A donor off centre in a square quantum well

An electron between hard walls at z = 0 and 0.75 has H = ½p² − 1/r, with r measured from z = 0.09375 on the axis, in effective atomic units. In the continuum, enclose E, the lowest level with L_z = −1, measured from (8/9)π².

Bounds are rounded outwards (lower ones down, upper ones up), with the costs Δ rounded down, and θ and the lowest K up. Percentages come from the printed bounds, and the one after “at most” is rounded up.

With ρ the distance in the plane, 1/r ≤ 1/ρ gives the two-dimensional level n = 3/2, E ≥ −2/9.

Subband n is sin(nπz/0.75). The next six subbands, 2, 3, 4, 5, 6 and 7, cost 3, 8, 15, 24, 35 and 48 times (8/9)π² more than the lowest, or at least Δ = 26.3, 70.1, 131, 210, 307 and 421. Hydrogen's level n = 2 gives ⟨1/r⟩ ≤ √(2⟨K⟩)/2 for the whole kinetic energy K. The ratio of that bound to K's excess over the threshold falls as K grows. So in the higher subbands it is greatest at their lowest K, about 35.1, where it's √70.2/52.6 ≤ θ = 0.16. So 0.84Δ is left after the attraction. Let V(ρ) be the elements of 1/r from the lowest subband, with V₁ the diagonal one. Keeping that subband alone, the planar well of depth V₁ bounds E from above. Completing a square with each higher subband's remaining cost gives the deeper well W = V₁ + ΣV²/(0.84Δ), which bounds it from below. The table shows three of the V. Its W sums five, unrounded, and charges the rest of the variance to the sixth Δ.
ρ | 1/ρ | V₁ | V to 2 | V to 3 | V to 4 | variance of 1/r | W | 0.97/ρ + 0.01
0.03 | 33.3 | 5.22 | 3.6 | 2.6 | 1.8 | 26 | 5.97 | 32.3
0.06 | 16.7 | 4.57 | 2.6 | 1.4 | 0.77 | 9.6 | 4.91 | 16.2
0.1 | 10.0 | 3.99 | 1.8 | 0.72 | 0.28 | 4.0 | 4.15 | 9.71
0.2 | 5.00 | 3.06 | 0.89 | 0.15 | 0.018 | 0.81 | 3.10 | 4.86
0.4 | 2.50 | 2.04 | 0.29 | −0.017 | −0.0010 | 0.082 | 2.04 | 2.44
0.7 | 1.43 | 1.31 | 0.082 | −0.015 | 0.0023 | 0.0069 | 1.31 | 1.40
1 | 1.00 | 0.956 | 0.032 | −0.0073 | 0.0016 | 0.0011 | 0.956 | 0.980
2 | 0.500 | 0.494 | 0.0045 | −0.0012 | 3.2e-4 | 2.2e-5 | 0.494 | 0.495
4 | 0.250 | 0.249 | 5.9e-4 | −1.6e-4 | 4.6e-5 | 3.7e-7 | 0.249 | 0.253
8 | 0.125 | 0.125 | 7.4e-5 | −2.1e-5 | 5.9e-6 | 6.0e-9 | 0.125 | 0.131
The last column is proved to exceed W, so E ≥ −0.01 − 0.97²/(2·1.5²) ≥ −0.220. The mean squared separation along z is 0.5625·(43/192 − 0.5/π²) ≈ 0.09748, so far out V₁ ≈ 1/ρ − 0.0487/ρ³.

Fine staircases put V₁'s level between −0.2116482 and −0.2115900, so E ≤ −0.2115900. All the V² add up to the variance of 1/r in the lowest subband, so W's sum can stop after a few terms, with the remainder charged to the next Δ:
terms | next Δ | lower | gap/binding | seconds
0 | 26.3 | −0.2116861 | 0.045% | 0.8
1 | 70.1 | −0.2116851 | 0.045% | 0.8
2 | 131 | −0.2116851 | 0.045% | 0.7
3 | 210 | −0.2116851 | 0.045% | 0.8
5 | 421 | −0.2116851 | 0.045% | 0.7
So one subband misses at most 0.045% of the binding energy, which is taken at the upper bound. The staircases' own error is 61% of the last gap.

The one-subband state has ⟨ρ⟩ ≈ 3.16 and ⟨V₁⟩ ≈ 0.408, and ⟨V²⟩/Δ is 7.7e-4/26.3 ≈ 2.9e-5 for 2, 2.8e-5/70.1 ≈ 4.0e-7 for 3, 3.5e-6/131 ≈ 2.7e-8 for 4, 1.2e-6/210 ≈ 5.7e-9 for 5 and 2.4e-7/307 ≈ 7.8e-10 for 6 (uncertified).

Moving the donor (at the centre only odd n couple):
its z | θ | lower | upper | gap/binding
0.375 | 0.09 | −0.2196092 | −0.2195392 | 0.032%
9/32 | 0.16 | −0.2185970 | −0.2185136 | 0.038%
0.1875 | 0.16 | −0.2157765 | −0.2156791 | 0.045%
0.09375 | 0.16 | −0.2116851 | −0.2115900 | 0.045%
0 | 0.16 | −0.2068873 | −0.2068018 | 0.041%
−0.1875 | 0.16 | −0.1965978 | −0.1965287 | 0.035%